A spin-1 Coulomb problem with Rashba coupling, in a Zeeman field

In effective atomic units, H = ½p² + 2(S_xp_y − S_yp_x) − 0.1S_z − 1/r, with spin-1 matrices S. Enclose E, the second level with J_z = L_z + S_z = 1, in the 2D continuum.

Bounds, including intermediate ones, are rounded outwards (lower ones down, upper ones up), and each ε up to which W ≥ 0 is proved is rounded down. Gaps and percentages come from the printed numbers.

Without the attraction, H₀ has the lowest band ½p² − √((2p_y)² + (2p_x)² + 0.1²). At its minimum the spin makes an angle with the field whose cosine is 0.025, and the energy is E₀ = −2²/2 − 0.1²/8 = −2.00125.

Giving 0.125p² to the attraction puts its second level in this sector, n = 3/2, at −(2/9)/0.25. Then the band of H₀ − 0.125p² starts at −2²/1.5 − 0.75·0.1²/8 ≥ −2.6677. Together, E ≥ −3.5566.

To prove E ≥ ε, show that H − ε has at most one negative eigenvalue. For a share t of the kinetic energy, write H − ε = [t(p² + λ²)/2 − 1/r] + W. The bracket is diagonal in the Sturmians, which are Coulomb functions with the common exponent λ and ⟨1/r⟩ = 1. Its entries are tλn − 1, with n = radial nodes + |m| + ½, so only the first few are negative. If W ≥ 0, then W ≥ WP(PWP)⁻¹PW for any projector P (Aronszajn), and with P on a few Sturmians that leaves a finite matrix.

Now P takes all Sturmians with n ≤ N. The upper bound is Rayleigh–Ritz's in the same shells, with its own λ, and both are checked in interval arithmetic.
N | functions | λ | t | lower | upper | gap/binding | seconds, given λ
3/2 | 3 | 2.4 | 0.19 | −3.02 | −0.3 | 7.6 | 0.01
5/2 | 6 | 2.3 | 0.16 | −2.81 | −1.0 | 5.0 | 0.009
9/2 | 12 | 2.3 | 0.11 | −2.57 | −2.09 | 1.3 | 0.009
13/2 | 18 | 2.3 | 0.09 | −2.443 | −2.283 | 0.45 | 0.009
19/2 | 27 | 2.3 | 0.078 | −2.377 | −2.347 | 0.084 | 0.009
27/2 | 39 | 2.3 | 0.074 | −2.3616 | −2.3591 | 0.0070 | 0.01
39/2 | 57 | 2.3 | 0.074 | −2.360267 | −2.360227 | 1.1e-4 | 0.01
55/2 | 81 | 2.3 | 0.074 | −2.36024707 | −2.36024694 | 3.6e-7 | 0.01
The binding energy obeys 0.35899694 ≤ E₀ − E ≤ 0.35899707, and relative gaps use its lower end. The earlier lower bound falls short of the best upper one by 333% (shared kinetic energy).

At N = 39/2 and λ = 2.3, a small t leaves more Sturmians with tλn < 1, and a large t makes W ≥ 0 fail sooner:
t | 1/(tλ) | W ≥ 0 is proved up to ε = | lower
0.007 | 62.1 | −2.0339 | none found
0.02 | 21.7 | −2.0950 | none found
0.04 | 10.9 | −2.1904 | −2.36039
0.074 | 5.88 | −2.3568 | −2.360267
0.14 | 3.11 | −2.6970 | −2.698

The best Ritz function's moments (uncertified) are ⟨1/r⟩ ≈ 0.619, ⟨r⟩ ≈ 2.15, ⟨S_xp_y − S_yp_x⟩ ≈ −2.05 and ⟨S_z⟩ ≈ 0.0581. The weights of abs(m) = 0, 1 and 2 are 0.2810, 0.4961 and 0.2229.

Other levels, bounded the same way:
sector | level | lower | upper | level − E ≥ | ≤
J_z = 0 | 1 | −5.03955 | −5.03954 | −2.67931 | −2.67929
J_z = 2 | 1 | −2.77722 | −2.77721 | −0.41698 | −0.41696
J_z = −1 | 1 | −4.22052 | −4.22051 | −1.86028 | −1.86026
J_z = 1 | 1 | −4.31227 | −4.31226 | −1.95203 | −1.95201

Varying the Zeeman field:
Zeeman field | E₀ | binding at least | at most
0 | −2 | 0.35590 | 0.35591
0.05 | −2.000 | 0.35739 | 0.35740
0.1 | −2.00125 | 0.35899 | 0.35900
0.2 | −2.005 | 0.36251 | 0.36256
0.4 | −2.02 | 0.37100 | 0.37104